Nucleation of superconductivity at a surface in a reversing magnetic field

The linearized Ginzburg–Landau operator H = −∂²/∂x² + (−i∂/∂y − A(x))² acts in the continuum half-plane, with ∂ψ/∂x = ½ψ at x = 0. The field B = A′ is −1 for 0 < x < 1, 0 for 1 < x < 2.5 and 1 for x > 2.5, and A(0) = 0. Enclose E, the bottom of the spectrum.

Bounds are rounded outwards (lower ones down, upper ones up), and the least values of G and the parabolas' minima are rounded down. Gaps come from the printed numbers.

Here A = −x, −1 and x − 3.5 in turn. For ψ = e^(iky)f(x), the potential for f is (A − k)², with lowest level E(k).

From above, take f = 27 + 12x − 4x² on 0 < x < 4.5, and 0 elsewhere.
x | ∫f² | ∫f′² | ∫Af² | ∫A²f²
0 to 1 | 5041/5 | 208/3 | −16379/30 | 13191/35
1 to 2.5 | 18393/10 | 24 | −18393/10 | 18393/10
2.5 to 4.5 | 4352/5 | 1664/3 | −5632/15 | 32512/105
The best k is ⟨A⟩ ≈ −0.74255, with energy 0.1743 + 0.6794 − 0.5514 + 0.0980 (the last from the boundary), so E ≤ 0.401.

At k = −0.8, for any continuous F, expanding ∫(f′ + Ff)² ≥ 0 bounds E(k) by the least of G = F′ − F² + (A + 0.8)².
x | F | G | least
0 to 0.25 | −0.5 + 0.2x | 0.59 − 1.4x + 0.96x² | 0.300
0.25 to 0.5 | −0.54 + 0.36x | 0.7084 − 1.2112x + 0.8704x² | 0.320
0.5 to 0.75 | −0.56 + 0.4x | 0.7264 − 1.152x + 0.84x² | 0.331
0.75 to 1 | −0.56 + 0.4x | 0.7264 − 1.152x + 0.84x² | 0.334
1 to 1.25 | −0.48 + 0.32x | 0.1296 + 0.3072x − 0.1024x² | 0.334
1.25 to 1.5 | −0.43 + 0.28x | 0.1351 + 0.2408x − 0.0784x² | 0.313
1.5 to 1.75 | −0.43 + 0.28x | 0.1351 + 0.2408x − 0.0784x² | 0.316
1.75 to 2 | −0.43 + 0.28x | 0.1351 + 0.2408x − 0.0784x² | 0.303
2 to 2.25 | −0.51 + 0.32x | 0.0999 + 0.3264x − 0.1024x² | 0.315
2.25 to 2.5 | −0.6 + 0.36x | 0.04 + 0.432x − 0.1296x² | 0.310
2.5 to 2.75 | −0.9 + 0.48x | 6.96 − 4.536x + 0.7696x² | 0.306
2.75 to 3 | −1.01 + 0.52x | 6.7899 − 4.3496x + 0.7296x² | 0.307
3 to 3.25 | −1.01 + 0.52x | 6.7899 − 4.3496x + 0.7296x² | 0.307
3.25 to 3.5 | −0.88 + 0.48x | 6.9956 − 4.5552x + 0.7696x² | 0.320
above 3.5 | −2.7 + x | 1 | 1.000
The boundary term has the right sign, as F(0) = −0.5 ≥ −0.5, so E(−0.8) ≥ 0.300, against an uncertified estimate of 0.364.

Outside −3.5 ≤ k ≤ 2.5, |A − k| ≥ 2.5 for 0 ≤ x ≤ 2.5. Any zero of A − k then has 2.5 magnetic lengths of uniform field on each side. Cut out with Neumann ends, that oscillator starts above 0.98|B|, and the potential is higher everywhere else, so E(k) ≥ 0.98. In between, E(k) − k² is a minimum of functions linear in k, so it's concave and lies above its chords. Fine step potentials bound E(k) at each node:
k | E(k) ≥ | parabola below E back to the last node (rounded) | its minimum
−3.5 | 7.235 | – | –
−1.3 | 0.604 | k² + 1.7859k + 1.2357 | 0.604 at −1.3
−0.8 | 0.363 | k² + 1.6180k + 1.0174 | 0.362 at −0.81
−0.6 | 0.389 | k² + 1.5300k + 0.9470 | 0.361 at −0.77
0 | 0.775 | k² + 1.2433k + 0.7750 | 0.389 at −0.6
1.2 | 0.998 | k² − 1.0142k + 0.7750 | 0.517 at 0.51
2.5 | 0.999 | k² − 3.699231k + 3.997077 | 0.575 at 1.85
The weakest stretch, −0.8 to −0.6, gives E ≥ 0.361.

Finite elements at k = −0.776 give E ≤ 0.363397. Adding nodes where the bound is weakest, with each E(k) bounded to five places:
nodes | weakest k | lower | gap/max abs(B) | seconds
2 | 0.02 | −5.2 | 5.6 | 0.4
4 | −0.83 | 0.09 | 0.27 | 0.7
7 | −0.76 | 0.36251 | 8.9e-4 | 1
9 | −0.78 | 0.363365 | 3.2e-5 | 2
With 9 nodes, the parabolas stay above the unrounded upper bound outside [−0.8, −0.76], so any minimizing k lies there.

At k = −0.776, ⟨x⟩ ≈ 1.66, ⟨(A − k)²⟩ ≈ 0.114 and E″ ≈ 1.7, and the regions hold 0.2705, 0.5319 and 0.1976 of the state (uncertified). The band dips at least 0.636 below the bulk Landau level 1.